Effective mass along ∇x from the ground state's density, in a body-centred tetragonal lattice with space group I4/mcm

In the infinite continuum, H = −∇² + (∇²√ρ)/√ρ has ground state √ρ, where

ρ = 1 − 0.4 C₁
C₁ = sin 2x sin y cos z − sin x sin 2y cos z

The coordinates are the phases of the reciprocal basis vectors, in which ∇² = ∂x² + ∂y² + 0.25∂z². For small k along ∇x the lowest band is φ|k|². Bound φ = m/m*, which is also a mean-field condensate's superfluid fraction at this density.

Bounds are rounded outwards (lower ones down, upper ones up). Percentages come from the printed numbers.

For periodic u, the state √ρ exp(iκ(x + u)) has energy κ²J, where J = ⟨ρ|∇(x + u)|²⟩ is a mean over the cell. The best u is exact to order κ², so φ = min J. Subdividing the cell proves 0.38 ≤ ρ ≤ 1.62, so φ ≥ 0.38. By Cauchy–Schwarz, any conserved current also gives a lower bound. A uniform one gives φ ≥ 1/⟨1/ρ⟩ ≥ 0.95, and straight streamlines (Leggett) the mean of each line's harmonic mean, φ ≥ 0.95. At fixed x, ρ averages to 1, so no u(x) improves on φ ≤ 1.

Any u has a residual r = ∇·ρ∇(x + u), and correcting it would lower J by exactly ⟨r (−∇·ρ∇)⁻¹ r⟩. Replacing ρ there by its extremes puts the minimum between J − R/0.38 and J − R/1.62, where R = ⟨r (−∇²)⁻¹ r⟩. These 18 waves are needed, with −∇²f = tf:

wave | t | mean square
f₁ = cos 2x sin y cos z | 5.25 | 1/8
f₂ = cos x sin 2y cos z | 5.25 | 1/8
f₃ = sin x cos y | 2 | 1/4
f₄ = sin x cos y cos 2z | 3 | 1/8
f₅ = sin 2x | 4 | 1/2
f₆ = sin 2x cos 2z | 5 | 1/4
f₇ = sin 3x cos y | 10 | 1/4
f₈ = sin x cos 3y | 10 | 1/4
f₉ = sin 3x cos y cos 2z | 11 | 1/8
f₁₀ = sin x cos 3y cos 2z | 11 | 1/8
f₁₁ = sin 4x | 16 | 1/2
f₁₂ = sin 4x cos 2z | 17 | 1/4
f₁₃ = sin 3x cos 3y | 18 | 1/4
f₁₄ = sin 3x cos 3y cos 2z | 19 | 1/8
f₁₅ = sin 4x cos 2y | 20 | 1/4
f₁₆ = sin 2x cos 4y | 20 | 1/4
f₁₇ = sin 4x cos 2y cos 2z | 21 | 1/8
f₁₈ = sin 2x cos 4y cos 2z | 21 | 1/8

∇x·∇C₁ = 2 f₁ − f₂. So u = 0 has r = −0.8 f₁ + 0.4 f₂ and R = 0.8²×(1/8)/5.25 + 0.4²×(1/8)/5.25 ≈ 0.019048, giving 0.949 ≤ φ ≤ 0.989, which gains nothing from below. Next vary u in f₁ and f₂.

−∇·(C₁∇f₁) = (1/8) f₃ + (3/16) f₄ − (5/8) f₇ − (5/8) f₈ − (11/16) f₉ − (11/16) f₁₀ + f₁₁ + (17/16) f₁₂ + (9/8) f₁₃ + (19/16) f₁₄ − (5/4) f₁₅ − (21/16) f₁₇
−∇·(C₁∇f₂) = (1/8) f₃ + (3/16) f₄ − (1/4) f₅ − (5/16) f₆ + (5/8) f₇ − (5/8) f₈ + (11/16) f₉ − (11/16) f₁₀ − (9/8) f₁₃ − (19/16) f₁₄ + (5/4) f₁₆ + (21/16) f₁₈

With coefficients c₁ and c₂, J = 1 + 0.2 c₁ − 0.1 c₂ + 0.65625 c₁² + 0.65625 c₂². Near its minimum, u = −0.15 f₁ + 0.08 f₂ has J ≈ 0.98097 and
r = −0.0125 f₁ − 0.02 f₂ − 0.0035 f₃ − 0.00525 f₄ − 0.008 f₅ − 0.01 f₆ + 0.0575 f₇ + 0.0175 f₈ + 0.06325 f₉ + 0.01925 f₁₀ − 0.06 f₁₁ − 0.06375 f₁₂ − 0.1035 f₁₃ − 0.10925 f₁₄ + 0.075 f₁₅ + 0.04 f₁₆ + 0.07875 f₁₇ + 0.042 f₁₈.
Then R ≈ 0.000706 (its largest parts being 21% from f₁₃, 16% from f₁₁ and 12% from f₇), so 0.9791 ≤ φ ≤ 0.9806. The best u has the symmetry of ∇x·∇ρ, and all such waves up to a cutoff give:

symmetrized waves in u | J ≤ | φ ≥ | φ ≤ | width/(1 − φ) | time
8 with t ≤ 5.25 | 0.9810 | 0.9791 | 0.9806 | 7.6% | 1 ms
18 with t ≤ 10 | 0.9809 | 0.9792 | 0.9805 | 6.6% | 1 ms
41 with t ≤ 17.25 | 0.98061 | 0.97958 | 0.98037 | 4.0% | 1 ms
91 with t ≤ 29.25 | 0.980196 | 0.980133 | 0.980182 | 0.25% | 2 ms
204 with t ≤ 51.25 | 0.9801709 | 0.9801638 | 0.9801693 | 0.028% | 5 ms
451 with t ≤ 88 | 0.98016783 | 0.98016743 | 0.98016774 | 0.0016% | 14 ms

So 1.02023353 ≤ m*/m ≤ 1.02023386. Second order in ρ − 1 gives 1 − 0.019048, which is provably too high, by about 4.0% of 1 − φ. Along ∇z, φ lies in [0.9980, 0.9981], so that direction is lighter.

Changing the modulation gives:

ρ | second order | certified φ
1 − 0.2 C₁ | 0.9952 | [0.9951, 0.9952]